The bottom of a frustrated band on an infinite decorated chain of four sites per cell

The operator cᵢ† puts a particle on site i. H is the sum of h over all shifts of the site numbers by multiples of 4. Enclose the lowest one-particle energy E₀ for
  (a) h = (−c₁†c₃ − 2c₁†c₄ − c₁†c₆ − c₂†c₄ − 2c₂†c₅ − c₂†c₆ + 2c₃†c₄ − c₄†c₅ + h.c.) + c₁†c₁ + 2c₂†c₂ + 2c₃†c₃ + c₄†c₄
  (b) h = (−c₁†c₃ + c₁†c₄ + c₁†c₆ − c₂†c₄ − c₂†c₅ + c₂†c₆ − c₃†c₄ − c₄†c₅ + h.c.) + c₂†c₂ + c₃†c₃
  (c) h = (2c₁†c₃ + 2c₁†c₄ − 2c₁†c₆ − 2c₂†c₄ − 2c₂†c₅ − 2c₂†c₆ − 2c₃†c₄ + c₄†c₅ + h.c.) − c₁†c₁ − c₂†c₂ + c₃†c₃ + c₄†c₄
  (d) h = (2c₁†c₃ + 2c₁†c₄ + 2c₁†c₆ + c₂†c₄ + 2c₂†c₅ + 2c₂†c₆ + 2c₃†c₄ + c₄†c₅ + h.c.) + 2c₁†c₁ + 2c₂†c₂ + 2c₃†c₃ + 2c₄†c₄

Bounds, including intermediate ones, are rounded outwards (lower ones down, upper ones up). Percentages come from the rounded numbers as printed.

(a) For amplitudes that gain a phase z = exp(ik) per cell, H becomes
  [1, −z − 2z⁻¹, −1, −2 − z⁻¹]
  [−z⁻¹ − 2z, 2 − z − z⁻¹, 0, −1]
  [−1, 0, 2, 2]
  [−2 − z, −1, 2, 1]
Making every hopping negative can only lower E₀, as replacing ψ by |ψ| shows. The least ratio Hψ/ψ of any positive ψ is then a lower bound (Barta). With all hoppings negative and z = 1, (7, 6, 3, 6) goes to (−32, −27, −13, −27), so E₀ ≥ −32/7 ≥ −4.58.

With the true signs, and x = cos k in [−1, 1], the leading minors of H + 4.2 are
  5.2
  −8x² − 10.4x + 31.24 ≥ 12.84, least at x = 1
  −49.6x² − 62.48x + 187.488 ≥ 75.408, least at x = 1
  −209.12x² − 428.656x + 663.7376 ≥ 25.9616, least at x = 1
The last is never negative and the others are positive, so by Sylvester's criterion E₀ ≥ −4.2. But det(H + 4.1) = −200.48x² − 406.962x + 605.6121 is −1.8299 at x = 1, so a level lies below −4.1.

Hence −4.2 ≤ E₀ ≤ −4.1, a gap of 1.8% of the upper bound's depth below the spectrum's mean (at 3/2). Numerically (uncertified) E₀ ≈ −4.1069, so the lower bound has 93% of the slack.

(b) Now H(z) is
  [0, z − z⁻¹, −1, 1 − z⁻¹]
  [z⁻¹ − z, 1 + z + z⁻¹, 0, −1]
  [−1, 0, 1, −1]
  [1 − z, −1, −1, 0]
With all hoppings negative and z = 1, (8, 8, 3, 7) goes to (−33, −31, −12, −27), so E₀ ≥ −33/8 ≥ −4.13.

With the true signs, the leading minors of H + 2.9 are
  2.9
  4x² + 5.8x + 7.31 ≥ 5.2075, least at x = −0.725
  15.6x² + 20.62x + 24.609 ≥ 17.7951, least at x ≈ −0.661
  68.44x² + 65.018x + 15.5261 ≥ 0.0843, least at x = −0.475
So E₀ ≥ −2.9. But det(H + 2.8) = 64.96x² + 58.464x + 7.2496 is −5.7424 at x = −0.4, so a level lies below −2.8.

Hence −2.9 ≤ E₀ ≤ −2.8, a gap of 3.0% of the upper bound's depth below the spectrum's mean (at 1/2). Numerically E₀ ≈ −2.8987, so the upper bound has 99% of the slack.

(c) Now H(z) is
  [−1, −2z − 2z⁻¹, 2, 2 + z⁻¹]
  [−2z⁻¹ − 2z, −1 − 2z − 2z⁻¹, 0, −2]
  [2, 0, 1, −2]
  [2 + z, −2, −2, 1]
With all hoppings negative and z = 1, (3, 4, 1, 2) goes to (−27, −36, −9, −17), so E₀ ≥ −9.

With the true signs, the leading minors of H + 7.7 are
  6.7
  −16x² − 26.8x + 44.89 ≥ 2.09, least at x = 1
  −139.2x² − 217.16x + 363.743 ≥ 7.383, least at x = 1
  −836.64x² − 1488.452x + 2369.1941 ≥ 44.1021, least at x = 1
So E₀ ≥ −7.7. But det(H + 7.6) = −812.16x² − 1413.984x + 2219.9776 is −6.1664 at x = 1, so a level lies below −7.6.

Hence −7.7 ≤ E₀ ≤ −7.6, a gap of 1.3% of the upper bound's depth below the spectrum's mean (at 0). Numerically E₀ ≈ −7.6127, so the lower bound has 87% of the slack.

(d) Now H(z) is
  [2, 2z + 2z⁻¹, 2, 2 + z⁻¹]
  [2z⁻¹ + 2z, 2 + 2z + 2z⁻¹, 0, 1]
  [2, 0, 2, 2]
  [2 + z, 1, 2, 2]
With all hoppings negative and z = 1, (6, 7, 3, 4) goes to (−34, −42, −14, −23), so E₀ ≥ −6.

With the true signs, the leading minors of H + 4.9 are
  6.9
  −16x² + 27.6x + 47.61 ≥ 4.01, least at x = −1
  −110.4x² + 174.44x + 300.909 ≥ 16.069, least at x = −1
  −720.96x² + 962.396x + 1714.5721 ≥ 31.2161, least at x = −1
So E₀ ≥ −4.9. But det(H + 4.8) = −698.24x² + 914.368x + 1603.5776 is −9.0304 at x = −1, so a level lies below −4.8.

Hence −4.9 ≤ E₀ ≤ −4.8, a gap of 1.5% of the upper bound's depth below the spectrum's mean (at 2). Numerically E₀ ≈ −4.8232, so the lower bound has 77% of the slack.